Bounds on the width of the lowest band of a planar rotor in the potential −2 cos 2φ − 3 cos 3φ + 10 cos 4φ

A planar rotor has H = (n − g)² + V in units of its rotational constant, with V = −2 cos 2φ − 3 cos 3φ + 10 cos 4φ and n = −i d/dφ on functions of period 2π. A flux of g quanta threads its ring. Bound the width of the lowest band, Δ, which is the ground energy at g = ½ minus that at g = 0.

Bounds, including derived ones, are rounded outwards (lower ones down, upper ones up). The relative width of Δ's interval comes from the printed numbers.

Gauging g away makes ψ periodic at g = 0 and antiperiodic at g = ½. Let E₀ be the lowest periodic level, and E₊ and E₋ the lowest even and odd antiperiodic ones, so that Δ = min(E₊, E₋) − E₀. In z = cos φ, V = 80z⁴ − 12z³ − 84z² + 9z + 12. Each of these states has the sign of a known function G, so μₜ = ∫zᵗ Gψ dφ are moments of a positive measure (Handy and Bessis). Write (H − E)Gh = GR, with primes for d/dz. Then ∫GRψ = 0 for h = zᵗ is their recursion, and their Hankel minors are nonnegative.
For E₀, with G = 1 and μ₀ = 1:
  R = (z² − 1)h″ + zh′ + (80z⁴ − 12z³ − 84z² + 9z + 12 − E)h
  80μₜ₊₄ − 12μₜ₊₃ − 84μₜ₊₂ + 9μₜ₊₁ + [(t² + 12) − E]μₜ − t(t − 1)μₜ₋₂ = 0
  μ₄ = (−12 + E − 9μ₁ + 84μ₂ + 12μ₃)/80
  μ₅ = (−36 + 3E − 287μ₁ + 20Eμ₁ + 72μ₂ + 1716μ₃)/1600
  μ₆ = (−4348 + 429E − 4641μ₁ + 60Eμ₁ + 29096μ₂ + 400Eμ₂ + 6588μ₃)/32000
  μ₂μ₄ − μ₃² = (−12μ₂ + Eμ₂ − 9μ₁μ₂ + 84μ₂² + 12μ₂μ₃ − 80μ₃²)/80 ≥ 0
For E₊, with G = cos(φ/2) and μ₀ = 1:
  R = (z² − 1)h″ + (2z − 1)h′ + (80z⁴ − 12z³ − 84z² + 9z + 12.25 − E)h
  80μₜ₊₄ − 12μₜ₊₃ − 84μₜ₊₂ + 9μₜ₊₁ + [0.25(4t² + 4t + 49) − E]μₜ − tμₜ₋₁ − t(t − 1)μₜ₋₂ = 0
  μ₄ = (−49 + 4E − 36μ₁ + 336μ₂ + 48μ₃)/320
  μ₅ = (−67 + 12E − 1248μ₁ + 80Eμ₁ + 288μ₂ + 6864μ₃)/6400
  μ₆ = (−17581 + 1716E − 15664μ₁ + 240Eμ₁ + 112784μ₂ + 1600Eμ₂ + 26352μ₃)/128000
  μ₂μ₄ − μ₃² = (−49μ₂ + 4Eμ₂ − 36μ₁μ₂ + 336μ₂² + 48μ₂μ₃ − 320μ₃²)/320 ≥ 0
For E₋, with G = sin(φ/2) and μ₀ = 1:
  R = (z² − 1)h″ + (2z + 1)h′ + (80z⁴ − 12z³ − 84z² + 9z + 12.25 − E)h
  80μₜ₊₄ − 12μₜ₊₃ − 84μₜ₊₂ + 9μₜ₊₁ + [0.25(4t² + 4t + 49) − E]μₜ + tμₜ₋₁ − t(t − 1)μₜ₋₂ = 0
  μ₄ = (−49 + 4E − 36μ₁ + 336μ₂ + 48μ₃)/320
  μ₅ = (−227 + 12E − 1248μ₁ + 80Eμ₁ + 288μ₂ + 6864μ₃)/6400
  μ₆ = (−18061 + 1716E − 22064μ₁ + 240Eμ₁ + 112784μ₂ + 1600Eμ₂ + 26352μ₃)/128000
  μ₂μ₄ − μ₃² = (−49μ₂ + 4Eμ₂ − 36μ₁μ₂ + 336μ₂² + 48μ₂μ₃ − 320μ₃²)/320 ≥ 0

An h with R > 0 contradicts this, and so excludes E. For G = sin(φ/2) and E = −4.4,
  h = z⁸ − 5z⁷ − 6z⁶ + 6z⁵ + 4.1z⁴ + 0.6z³ + 2.4z² − 0.01z + 0.3597
  h′ = 8z⁷ − 35z⁶ − 36z⁵ + 30z⁴ + 16.4z³ + 1.8z² + 4.8z − 0.01
  h″ = 56z⁶ − 210z⁵ − 180z⁴ + 120z³ + 49.2z² + 3.6z + 4.8
  R = 80z¹² − 412z¹¹ − 504z¹⁰ + 981z⁹ + 803.65z⁸ − 914.45z⁷ − 548.5z⁶ + 410.8z⁵ + 192.961z⁴ − 68.2864z³ − 23.3448z² + 4.2508z + 1.179005
R is positive for −1 < z < 1, with minimum 0.0034 at z ≈ −0.717. As h > 0 too, the local energy E + R/h exceeds E, and E₋ > −4.4 (Barta).
The table has the best bounds found as more moments are used, each with an exactly checked h. Diagonalization guides the search for E.

moments up to | E₀ | E₊ | E₋ | Δ | seconds
z⁴ | [−12.20, 12.25] | [−11.92, 12.53] | [−11.91, 12.59] | ≤ 24.8 | 0.1
z⁶ | [−11.75, 10.63] | [−8.15, 9.03] | [−11.43, 11.69] | ≤ 20.8 | 0.2
z⁸ | [−6.54, 0.33] | [−6.30, 1.20] | [−6.46, 1.60] | ≤ 7.74 | 0.2
z¹⁰ | [−6.26, −0.29] | [−4.91, −0.30] | [−5.82, −1.77] | ≤ 4.49 | 0.2
z¹² | [−4.30, −2.31] | [−4.18, −2.52] | [−4.24, −3.64] | ≤ 0.66 | 0.2
z¹⁶ | [−3.985, −3.948] | [−3.606, −3.529] | [−3.978, −3.952] | ≤ 0.033 | 0.3
z²⁰ | [−3.96718, −3.96625] | [−3.5730, −3.5709] | [−3.96531, −3.96472] | [0.00094, 0.00246] | 0.4
z²⁴ | [−3.966727, −3.966711] | [−3.571856, −3.571823] | [−3.9650235, −3.9650144] | [0.0016875, 0.0017126] | 0.6
z²⁸ | [−3.96671916, −3.96671900] | [−3.57184070, −3.57184034] | [−3.96501900, −3.96501889] | [0.00170000, 0.00170027] | 0.9

The last interval for Δ has a width of 1.6×10⁻⁴ times its midpoint. At g = ½ the ground state is odd about φ = 0 in this gauge, and the first excitation energy lies in [0.39317819, 0.39317866].

The same method gives Δ as the moment of inertia is scaled, with V and the unit of energy kept. The factor 3 was not tried, as diagonalization gives too small a Δ there.

factor | Δ
0.5 | [0.102540, 0.102607]
1 | [0.00170000, 0.00170027]
2 | [0.00000256318, 0.00000256336]